Testing the largest local energy for a well between two plateaus

(a) A particle on the line has H = −d²/dx² + V with V = −(1/2) tanh³x + 4 tanh²x (ħ²/2m = 1). E₀ is its lowest energy. Put t = tanh x ∈ (−1, 1), so that t′ = 1 − t² and V = 4t² − t³/2, which tends to 9/2 on the left and 7/2 on the right. Let φ > 0 have −φ′/φ = W, where W = 3t/2 − 3. Prove or refute the claim E₀ ≤ sup Hφ/φ.
(b) A particle on the line has H = −d²/dx² + V with V = −tanh³x + 4 tanh²x (ħ²/2m = 1). Put t = tanh x ∈ (−1, 1), so that t′ = 1 − t² and V = 4t² − t³, which tends to 5 on the left and 3 on the right. Let φ > 0 have −φ′/φ = W, where W = −t − 3. The rest is as in (a).
(c) A particle on the line has H = −d²/dx² + V with V = −2 tanh³x + 4 tanh²x (ħ²/2m = 1). Put t = tanh x ∈ (−1, 1), so that t′ = 1 − t² and V = 4t² − 2t³, which tends to 6 on the left and 2 on the right. Let φ > 0 have −φ′/φ = W, where W = 2t − 3. The rest is as in (a).

Bounds are rounded outwards (lower ones down, upper ones up). Gaps and percentages come from the rounded numbers as printed.

(a) The local energy is U = Hφ/φ = V + W′ − W². Here
  W′ = 3/2 − 3t²/2 and W² = 9t²/4 − 9t + 9
  U = −t³/2 + t²/4 + 9t − 15/2
  5/4 − U = t³/2 − t²/4 − 9t + 35/4 = (1 − t)[(1 − t)(t/2 + 3/4) + 8] ≥ 0
so sup U ≤ 5/4 = 1.25. That would bound E₀ if φ were a trial state, but it is not normalizable.

The other half of Barta's inequality, E₀ ≥ inf U, holds for any other W too, and needs no decay. With W = at, U = −t³/2 + (−a² − a + 4)t² + a, and inf U is largest near a = 1.44. For W = 7t/5,
  W′ = 7/5 − 7t²/5 and W² = 49t²/25
  U = −t³/2 + 16t²/25 + 7/5
  U − 7/5 = 16t²/25 − t³/2 = t²(16/25 − t/2) ≥ 0
so E₀ ≥ 7/5 = 1.4. That exceeds 5/4, so the claim is false.

Upper bound. Take ψ = χ = (sech x)^(3/2), so that ψ′/χ = −3t/2. Averaging over the normalized χ², (n + 3)⟨tⁿ⁺¹⟩ = n⟨tⁿ⁻¹⟩, so ⟨t²⟩ = 1/4 and ⟨t³⟩ = 0. Then
  kinetic = ⟨9t²/4⟩ = 9/16
  potential = ⟨−t³/2 + 4t²⟩ = 1
and E₀ ≤ 9/16 + 1 = 25/16 < 1.563.

So 1.400 ≤ E₀ ≤ 1.563, a gap of 10% of the zero-point energy. Numerically (uncertified) E₀ ≈ 1.5535. On the same scale the lower bound misses it by 9.9%, and the upper by 0.61%.

(b) Here
  W′ = t² − 1 and W² = t² + 6t + 9
  U = −t³ + 4t² − 6t − 10
  1 − U = t³ − 4t² + 6t + 11 = (t + 1)[(t − 5/2)² + 19/4] ≥ 0
so sup U ≤ 1. That would bound E₀ if φ were a trial state, but it is not normalizable.

With W = at, U = −t³ + (−a² − a + 4)t² + a, and inf U is largest near a = 1.30. For W = 4t/3,
  W′ = 4/3 − 4t²/3 and W² = 16t²/9
  U = −t³ + 8t²/9 + 4/3
  U − 11/9 = −t³ + 8t²/9 + 1/9 = (1 − t)[(t + 1/18)² + 35/324] ≥ 0
so E₀ ≥ 11/9 > 1.222. That exceeds 1, so the claim is false.

Upper bound. Take ψ = χ = e^(x/4) (sech x)^(3/2), so that ψ′/χ = 1/4 − 3t/2. Averaging over the normalized χ², (n + 3)⟨tⁿ⁺¹⟩ = n⟨tⁿ⁻¹⟩ + (1/2)⟨tⁿ⟩, so ⟨t⟩ = 1/6, ⟨t²⟩ = 13/48 and ⟨t³⟩ = 3/32. Then
  kinetic = ⟨9t²/4 − 3t/4 + 1/16⟩ = 39/64 − 1/8 + 1/16 = 35/64
  potential = ⟨−t³ + 4t²⟩ = −3/32 + 13/12 = 95/96
and E₀ ≤ 35/64 + 95/96 = 295/192 < 1.537.

So 1.222 ≤ E₀ ≤ 1.537, a gap of 21% of the binding energy (1.47 below the continuum at 3). Numerically (uncertified) E₀ ≈ 1.5283. On the same scale the lower bound misses it by 21%, and the upper by 0.59%.

(c) Here
  W′ = 2 − 2t² and W² = 4t² − 12t + 9
  U = −2t³ − 2t² + 12t − 7
  1 − U = 2t³ + 2t² − 12t + 8 = (1 − t)[(1 − t)(2t + 6) + 2] ≥ 0
so sup U ≤ 1. That would bound E₀ if φ were a trial state, but it is not normalizable.

With W = bt³ + at, U = −b²t⁶ − (2ab + 3b)t⁴ − 2t³ + (−a² − a + 3b + 4)t² + a, and inf U is largest near a = 1.15 and b = −0.259. For W = 6t/5 − 2t³/5,
  W′ = 6t⁴/5 − 12t²/5 + 6/5 and W² = 4t⁶/25 − 24t⁴/25 + 36t²/25
  U = −4t⁶/25 + 54t⁴/25 − 2t³ + 4t²/25 + 6/5
  U − 27/25 = −4t⁶/25 + 54t⁴/25 − 2t³ + 4t²/25 + 3/25 = (t − 2/3)²[(t + 1/6)²[(1 − t)(4t/25 + 8/25) + 379/225] + (2t/75 + 431/2700)] + (443/18225 − 8t/405) ≥ 0
so E₀ ≥ 27/25 = 1.08. That exceeds 1, so the claim is false.

Upper bound. Take ψ = χ = e^(x/3) (sech x)^(4/3), so that ψ′/χ = 1/3 − 4t/3. Averaging over the normalized χ², (n + 8/3)⟨tⁿ⁺¹⟩ = n⟨tⁿ⁻¹⟩ + (2/3)⟨tⁿ⟩, so ⟨t⟩ = 1/4, ⟨t²⟩ = 7/22 and ⟨t³⟩ = 47/308. Then
  kinetic = ⟨16t²/9 − 8t/9 + 1/9⟩ = 56/99 − 2/9 + 1/9 = 5/11
  potential = ⟨−2t³ + 4t²⟩ = −47/154 + 14/11 = 149/154
and E₀ ≤ 5/11 + 149/154 = 219/154 < 1.423.

So 1.080 ≤ E₀ ≤ 1.423, a gap of 58% of the binding energy (0.591 below the continuum at 2). Numerically (uncertified) E₀ ≈ 1.4091. On the same scale the lower bound misses it by 56%, and the upper by 2.4%.